Bound states of a network with eight attractive vertices and four leads

The wires are BC, BJ, CF, DI, GH, HK, IJ, JK of length 1; AB, BD, BE, CE, FG, GI of length 2. Half-infinite leads start at E (two of them), G and J. A continuous ψ has the energy ∫ψ′² + Σαψ(vertex)², with α = −1 at B, C, D, F, G, H, I and K; α = 0 at A, E and J. Count the levels λ = −κ² below the continuum, and bound them.

Bounds on λ and κ are rounded outwards (lower ones down, upper ones up), and for the supersolution κ coth κℓ is rounded down and κ/sinh κℓ up. Percentages and factors come from the printed bounds, and are rounded up.

For given vertex values, named after the vertices, the least energy is approached with ψ linear on the wires and nearly constant on the leads:

A²/2 + 5B²/2 + 3C²/2 + D²/2 + E² + F²/2 + G² + H² + 3I²/2 + 3J² + K² − AB − 2BC − BD − BE − 2BJ − CE − 2CF − 2DI − FG − 2GH − GI − 2HK − 2IJ − 2JK
= (1/2)(A − B)² + (1/2)(D − B − 2I)² + (E − B/2 − C/2)² + (5/4)(C − B − 4F/5)² − (3/10)(F + 10B/3 + 5G/3)² + (H − G − K)² + (10/3)(B + G/2 − 3I/10 − 3J/10)² − (4/5)(I + 13J/8)² + (77/16)(J + 8G/77 − 16K/77)² − (4/77)(G + 69K/4)² + (61/4)K².

With three negative squares, there are exactly three negative levels.

Cutting every wire at its midpoint lowers all levels, and forcing ψ = 0 at a vertex's neighbours raises the lowest. Either way, each attractive vertex is left at the centre of a star, whose κ solves one equation.

vertex | cut star | pinned star
B | κ[2 tanh(κ/2) + 3 tanh(κ)] = 1, κ ≤ 0.518 | unbound: Σ1/ℓ = 7/2 ≥ 1
C, I | κ[2 tanh(κ/2) + tanh(κ)] = 1, κ ≤ 0.745 | unbound: Σ1/ℓ = 5/2 ≥ 1
D, F | κ[tanh(κ/2) + tanh(κ)] = 1, κ ≤ 0.888 | unbound: Σ1/ℓ = 3/2 ≥ 1
G | κ[1 + tanh(κ/2) + 2 tanh(κ)] = 1, κ ≤ 0.474 | unbound: Σ1/ℓ = 2 ≥ 1
H, K | κ[2 tanh(κ/2)] = 1, κ ≤ 1.044 | unbound: Σ1/ℓ = 2 ≥ 1

So λ₁ ≥ −1.09. No pinned star binds, though the network does.

For given vertex values, the least energy plus κ²∫ψ² is a quadratic form. Its matrix Q has the diagonal α + κ×(leads) + Σκ coth κℓ and the off-diagonals −κ/sinh κℓ. At κ = 0.73, (κ coth κℓ, κ/sinh κℓ) is (1.171, 0.917) for ℓ = 1; (0.813, 0.359) for ℓ = 2. Rounded down and applied to (6, 12, 17, 26, 4, 25, 25, 50, 23, 18, 47), Q gives

A: 0.813×6 − 0.359×12 = 0.57
B: 3.781×12 − 0.359×(6 + 26 + 4) − 0.917×(17 + 18) = 0.353
C: 2.155×17 − 0.917×(12 + 25) − 0.359×4 = 1.27
D: 0.984×26 − 0.359×12 − 0.917×23 = 0.185
E: 3.086×4 − 0.359×(12 + 17) = 1.933
F: 0.984×25 − 0.917×17 − 0.359×25 = 0.036
G: 2.527×25 − 0.359×(25 + 23) − 0.917×50 = 0.093
H: 1.342×50 − 0.917×(25 + 47) = 1.076
I: 2.155×23 − 0.917×(26 + 18) − 0.359×25 = 0.242
J: 4.243×18 − 0.917×(12 + 23 + 47) = 1.18
K: 1.342×47 − 0.917×(50 + 18) = 0.718

Such a positive vector with no negative row (a supersolution) makes Q positive semidefinite, so λ₁ ≥ −0.5329. In general Q has one negative pivot for each level below −κ². Take the pivots from A to K.

At κ = 0.718 they are 0.804, 3.58, 1.90, 0.929, 2.90, 0.507, 2.23, 0.954, 1.12, 2.89, 0.0031, and at 0.717 the negative one is K's −0.0033, so −0.5156 ≤ λ₁ ≤ −0.5140.
At κ = 0.448 they are 0.627, 2.71, 1.41, 0.605, 1.80, −0.092, 3.87, 0.890, 0.602, 2.42, 0.00021, and at 0.447 the negative ones are F's −0.094 and K's −0.0056, so −0.20071 ≤ λ₂ ≤ −0.19980.
At κ = 0.382 they are 0.594, 2.53, 1.31, 0.537, 1.52, −0.286, 2.34, 0.689, 0.251, −0.360, 0.027, and at 0.381 the negative ones are F's −0.29, J's −0.44 and K's −0.038, so −0.14593 ≤ λ₃ ≤ −0.14516.

Against those upper bounds, κ² of the deepest cut stars overstates the binding energies by at most a factor of 2.2, a factor of 5.5 and a factor of 5.5, and the supersolution, with κ set just above the numerical ground state's, overstates the first by at most 3.7%.

With R the inverse of the zero-energy form's matrix, changing one α by −1/Rᵥᵥ makes that form singular, and a level passes through zero.

vertex | α | Rᵥᵥ | the count becomes
A | 0 | 135/61 | 4 for α < −61/135 ≈ −0.452
B | −1 | 13/61 | 4 for α < −74/13 ≈ −5.69
C | −1 | −39/61 | 2 for α ≥ 22/39 ≈ 0.564
D | −1 | −125/61 | 2 for α ≥ −64/125 ≈ −0.512
E | 0 | 47/61 | 4 for α < −61/47 ≈ −1.30
F | −1 | −70/61 | 2 for α ≥ −9/70 ≈ −0.129
G | −1 | 16/61 | 4 for α < −77/16 ≈ −4.81
H | −1 | −57/61 | 2 for α ≥ 4/57 ≈ 0.0702
I | −1 | −34/61 | 2 for α ≥ 27/34 ≈ 0.794
J | 0 | 16/61 | 4 for α < −61/16 ≈ −3.81
K | −1 | 4/61 | 4 for α < −65/4